Closed-walk bounds for the Γ-matrix Kitaev model on a four-coordinated hexagonal net, K = (1, 3)

Spins 3/2, each with five anticommuting Hermitian matrices Γ that square to 1, sit on an infinite four-coordinated hexagonal net. Its 3D cell has six sites (A1 to A6), and A3(−1,−1,0) is A3 shifted by (−1,−1,0) cells. Each cell's twelve bonds form two symmetry classes:
class 1, K₁ = 1: A1–A3(−1,−1,0), A1–A5(−1,0,0), A2–A3, A2–A4, A4–A6(0,1,1), A5–A6 (making chains)
class 2, K₂ = 3: A1–A2, A1–A6, A2–A6(0,0,1), A3–A4(1,0,0), A3–A5, A4–A5(−1,0,1) (making chains)
A site uses a different Γ for each of its bonds in H = Σ K ΓᵢΓⱼ. Bound the ground-state energy per site, e, without assuming a flux sector.

Bounds are rounded outwards (lower ones down, upper ones up), and any percentage after “over” down. Gaps come from the printed bounds.

Kitaev's mapping turns H into free Majorana fermions with conserved bond signs uᵢⱼ = −uⱼᵢ = ±1. For the best signs, e = −⟨|ε|⟩/2, averaged over the eigenvalues ε of Mᵢⱼ = iKuᵢⱼ. Row sums show |ε| ≤ 8. The moments μₙ = ⟨εⁿ⟩ count closed walks, and odd loops cancel against their reverses. Let w₁, w₂, w₃, w₄, w₅, w₆, w₇ be the mean product of iu around these loops, from −1 (π flux) to 1:
w₁: A1–A2–A6(0,0,1)–A5(0,0,1)–A4(1,0,0)–A3–A5–A6, six octagons a cell
w₂: A1–A6–A5–A3–A2–A4–A3(−1,0,0)–A5(−1,0,0), twelve octagons a cell
w₃: A1–A2–A3–A5–A6–A2(0,0,−1)–A4(0,0,−1)–A5(−1,0,0), six octagons a cell
w₄: A1–A6–A5–A1(1,0,0)–A3(0,−1,0)–A2(0,−1,0)–A4(0,−1,0)–A3(−1,−1,0), six octagons a cell
w₅: A1–A2–A4–A6(0,1,1)–A2(0,1,0)–A1(0,1,0)–A6(0,1,0)–A4(0,0,−1)–A2(0,0,−1)–A6, six decagons a cell
w₆: A1–A6–A5–A1(1,0,0)–A2(1,0,0)–A4(1,0,0)–A5(0,0,1)–A6(0,0,1)–A4(0,−1,0)–A3(−1,−1,0), six decagons a cell
w₇: A1–A6–A5–A3–A1(1,1,0)–A5(0,1,0)–A6(0,1,0)–A1(0,1,0)–A3(−1,0,0)–A5(−1,0,0), six decagons a cell
With ΣK² = 20 at A1,
  μ₂ = 20
  μ₄ = 636
  μ₆ = 23240
  μ₈ = 912364 + 11664w₁ + 2592w₂ + 1296w₃ + 144w₄
  μ₁₀ = 37459710 + 1501740w₁ + 359640w₂ + 179820w₃ + 24480w₄ + 14580w₅ + 1620w₆ + 1620w₇
  μ₁₂ = 1586251248 + 126776016w₁ + 32278176w₂ + 16139088w₃ + 2598048w₄ + 2484432w₅ + 307152w₆ + 307152w₇ + 1786536v
where −1 ≤ v ≤ 1 averages the 330 further loops a cell that 12 steps can trace.

Cauchy–Schwarz gives e ≥ −√μ₂/2 ≥ −2.2361. An even polynomial that touches t = |ε| from above at 3 and 6 uses more:
  32076 + 6075t² − 108t⁴ + t⁶ − 26244t = (t − 3)²(t − 6)²(99 + 18t + t²) ≥ 0.
Averaging gives 26244⟨|ε|⟩ ≤ 108128 for any flux. So e ≥ −13516/6561 > −2.0601.

For a trial sector, take u = 1 along each bond as listed, but −1 on A1–A2 and A2(0,1,0)–A6(0,1,1), repeated by (1,2,0), (1,0,0) and (0,0,1). Then w₁ = −1, w₂ = −1/3, w₃ = −1/3, w₄ = −1/3, w₅ = 1, w₆ = 1/3 and w₇ = 1/3, and this sector has μ₄ = 636 and μ₆ = 23240. Hölder's inequality gives e ≤ −√(μ₂³/μ₄)/2 ≤ −1.7733, and polynomials under |ε| of degree 8, 12 and 32 give −1.9374, −1.9729 and −2.0102. An uncertified band sum is −2.0141.

Any even polynomial above |ε| on [0, 8] bounds e from below once every loop is given its worst flux. A linear program picks one of each degree, and Sturm's theorem checks it. The last two columns describe the uncertified optimum, and like the gap they use the loop relations.
degree | loop types | e ≥ | with loop relations | relative gap to −2.0102 | touches at t | w₁, w₂, w₃, w₄
2 | 0 | −2.2361 | −2.2361 | 11% | 4.5 | –
4 | 0 | −2.1397 | −2.1397 | 6.4% | 3.8, 8.0 | –
6 | 0 | −2.0566 | −2.0566 | 2.3% | 2.6, 6.2 | –
8 | 4 | −2.0486 | −2.0476 | 1.9% | 2.4, 6.0, 8.0 | −1, −0.33, −0.33, −0.33
10 | 7 | −2.0290 | −2.0290 | 0.94% | 1.9, 4.6, 6.5 | −1, 0.53, 0.53, 0.76
12 | 38 | −2.0282 | −2.0254 | 0.76% | 1.7, 4.3, 6.4, 8.0 | −1, −0.05, −0.05, 0.47
14 | 202 | −2.0262 | −2.0212 | 0.55% | 1.5, 3.8, 5.7, 6.5 | −1, −0.33, −0.33, 0.33
Two loops of type 2 merge into one of type 3, whose sign is their product. That relation requires −2w₂ − w₃ ≤ 1. Without the relations, the optimum at degree 8 has w₂ = −1 and w₃ = −1, which makes the left side 3.

The best lower bound is the table's entry for degree 14 with loop relations, from a separate polynomial that isn't printed. So −2.0212 ≤ e ≤ −2.0102. At degree 14 with the loop relations, w₁ ≥ 0.31 would force e ≥ −2.0100, so over 34% of those octagons have π flux; and w₂ ≤ −0.74 would force e ≥ −2.0099, so over 13% of those octagons have zero flux. The 0.011 between the bounds is too wide for this energy argument to fix the sign of w₁, w₂ or w₃. Only w₁, w₂ and w₃ were tested in this way.